Lehmann's bounds on three ¹A₁ levels of Li₂He⁶⁺ (equilateral triangle, R = 0.6 bohr)

Two electrons move in the continuum around fixed nuclei: Li(1), Li(2) and He form an equilateral triangle of side R, where R = 0.6. In atomic units Ĥ = h₁ + h₂ + 1/r₁₂, with h = −∇²/2 − 3/r_Li(1) − 3/r_Li(2) − 2/r_He. Energies omit the nuclear repulsion, 2·6/0.6 + 9/0.6 = 35. The point group is C2v, with Li(1) at (0, 0.30, −0.13), Li(2) at (0, −0.30, −0.13) and He at (0, 0, 0.39). In the sector ¹A₁ (totally symmetric), the levels are E₀ ≤ E₁ ≤ …, with each multiplet counted once. Enclose the lowest few together.

Energy bounds are rounded outwards (lower ones and ρ down, upper ones up), and certified gaps are rounded up. Heights above E₀ and their percentages come from the printed bounds.

The states of h below −1.5 are counted by the eigenvalues above 1 of its Birman–Schwinger kernel. Expanding that in 1950 Sturmians, with a bound on the rest, shows that eigenvalue number 31 is at most 0.944, so there are only 30: 13×a₁ + 7×b₂ + 7×b₁ + 3×a₂. Gaussian orbitals |i⟩ approximate those, and 4×a₁ + 2×b₂ + a₂ + 2×b₁ more allow for correlation. Bounds on their residuals prove h ≥ Σ eᵢ|i⟩⟨i| − 1.5(1 − P), where P projects on all 39. These are the main ones used below, with their radius about the centre of charge, their mean inverse distance from each kind of centre (which shows where they sit) and their e:

orbital | √⟨r²⟩ | ⟨1/r_Li(1)⟩ | ⟨1/r_He⟩ | e
1a₁ | 0.467 | 2.68 | 2.12 | −14.180
1b₂ | 0.665 | 2.37 | 1.47 | −8.673
2a₁ | 0.747 | 1.57 | 2.33 | −7.633
3a₁ | 1.2 | 1.09 | 0.99 | −5.138
4a₁ | 1.3 | 0.99 | 0.99 | −3.790
5a₁ | 1.5 | 0.83 | 0.84 | −3.424
6a₁ | 1.8 | 0.74 | 0.89 | −3.354

Without repulsion a configuration has its bare energy, the sum of its e. A state with an electron outside P is only known to lie above −14.180 − 1.5 = −15.680, a ceiling on every bound from these orbitals. Bazley's projection restores part of the repulsion: by Cauchy–Schwarz, 1/r₁₂ is at least the operator that is (Q r₁₂ Q)⁻¹ on a set Q of configurations and 0 elsewhere, so that replacement lowers every level.

Alone in Q, a configuration is lifted by 1/⟨r₁₂⟩, which is less than its true ⟨1/r₁₂⟩, while the others stay at their bare energies. The lowest few are:

sector | configuration | bare | ⟨r₁₂⟩ | bare + 1/⟨r₁₂⟩ | ⟨1/r₁₂⟩
¹A₁ | (1a₁)² | −14.180 − 14.180 = −28.360 | 0.6013 | −26.70 | 2.16
¹A₁ | 1a₁ 2a₁ | −14.180 − 7.633 = −21.813 | 0.7310 | −20.45 | 1.81
¹A₁ | 1a₁ 3a₁ | −14.180 − 5.138 = −19.318 | 1.224 | −18.50 | 1.13
¹A₁ | 1a₁ 4a₁ | −14.180 − 3.790 = −17.970 | 1.298 | −17.20 | 0.981
¹A₁ | 1a₁ 5a₁ | −14.180 − 3.424 = −17.604 | 1.436 | −16.91 | 0.845
¹A₁ | 1a₁ 6a₁ | −14.180 − 3.354 = −17.534 | 1.715 | −16.95 | 0.783
¹A₁ | (1b₂)² | −8.673 − 8.673 = −17.346 | 0.8403 | −16.16 | 1.67

That projection supplies a ρ ≤ Eₙ. Take the lowest n Ritz functions ψ of K correlated Gaussians, with upper bounds λ and residuals r = (Ĥ − λ)ψ. If their matrix of (Ĥ − x)(Ĥ − ρ) has k negative eigenvalues, then at least k levels lie between x and ρ, so Eₙ₋ₖ > x. That is Lehmann's bound. Even with half its kinetic energy, h is certified to stay above −19. So with T the electrons' kinetic energy and any s > 0, Ĥ + c ≥ (T + s)/2 for c = 38 + s/2. Dividing the product by Ĥ + c gives a weighted bound, in which (ρ + c)μ takes the place of ‖r‖² when x is near λ, for a certified μ ≥ 2⟨r|(T + s)⁻¹|r⟩. For comparison, "one by one" estimates the gap from applying that to single functions from the top down, each taking as its ρ the better of the result for the level above and Bazley's bound on it.

¹A₁ has 17·18/2 (a₁⊗a₁) + 9·10/2 (b₂⊗b₂) + 9·10/2 (b₁⊗b₁) + 4·5/2 (a₂⊗a₂) = 253 configurations. With Q made from the lowest orbitals:

orbitals | size of Q | E₀ ≥ | E₁ ≥ | E₂ ≥ | E₃ ≥
1 | 1 | −26.697 | −21.813 | −19.318 | −17.970
2 | 2 | −26.655 | −21.813 | −19.318 | −17.970
3 | 4 | −26.631 | −20.436 | −19.318 | −17.970
4 | 5 | −26.622 | −20.436 | −19.318 | −17.970
6 | 10 | −26.576 | −20.427 | −18.454 | −17.970
9 | 18 | −26.571 | −20.413 | −18.448 | −17.604
13 | 34 | −26.562 | −20.366 | −18.444 | −17.189
30 | 153 | −26.541 | −20.345 | −18.398 | −17.160
34 | 187 | −26.529 | −20.304 | −18.397 | −17.131
39 | 253 | −26.403 | −20.209 | −18.307 | −17.123

Take n = 3, ρ = −17.123, s = 10 and c = 43. In brackets is each Ritz value's gap to its weighted lower bound, with both rounded outwards:

K | λ₀ | λ₁ | λ₂ | seconds
12 | −26.185 (0.568) | −19.961 (2.277) | −18.181 (2.946) | 0.7
24 | −26.262 (0.141) | −20.066 (0.743) | −18.236 (0.855) | 1.3
48 | −26.279 (0.030) | −20.101 (0.146) | −18.253 (0.292) | 3.3
96 | −26.2827 (0.0048) | −20.107 (0.022) | −18.258 (0.035) | 12
192 | −26.28327 (0.00053) | −20.1087 (0.0025) | −18.2591 (0.0046) | 44
384 | −26.283335 (0.000056) | −20.10889 (0.00033) | −18.25924 (0.00065) | 180

At K = 384, the certified gaps compare with the estimates from the matrix's diagonal alone:

level | ‖r‖²/(ρ − λ) | unweighted gap | μ(ρ + c)/(ρ − λ) | weighted gap | one by one
E₀ | 0.929/9.160335 ≈ 0.10 | 0.11 | 1.95×10⁻⁵·25.877/9.160335 ≈ 5.5×10⁻⁵ | 0.000056 | 7.2×10⁻⁵
E₁ | 0.907/2.98589 ≈ 0.30 | 0.31 | 3.70×10⁻⁵·25.877/2.98589 ≈ 0.00032 | 0.00033 | 0.00050
E₂ | 0.772/1.13624 ≈ 0.68 | 0.68 | 2.81×10⁻⁵·25.877/1.13624 ≈ 0.00064 | 0.00065 | 0.00064

level | leading configurations (uncertified) | best enclosure | height above E₀
E₀ | (1a₁)² 99% | [−26.283391, −26.283335] | —
E₁ | 1a₁ 2a₁ 98% | [−20.10922, −20.10889] | [6.174115, 6.174501] (±0.0031%)
E₂ | 1a₁ 3a₁ 97% | [−18.25989, −18.25924] | [8.023445, 8.024151] (±0.0044%)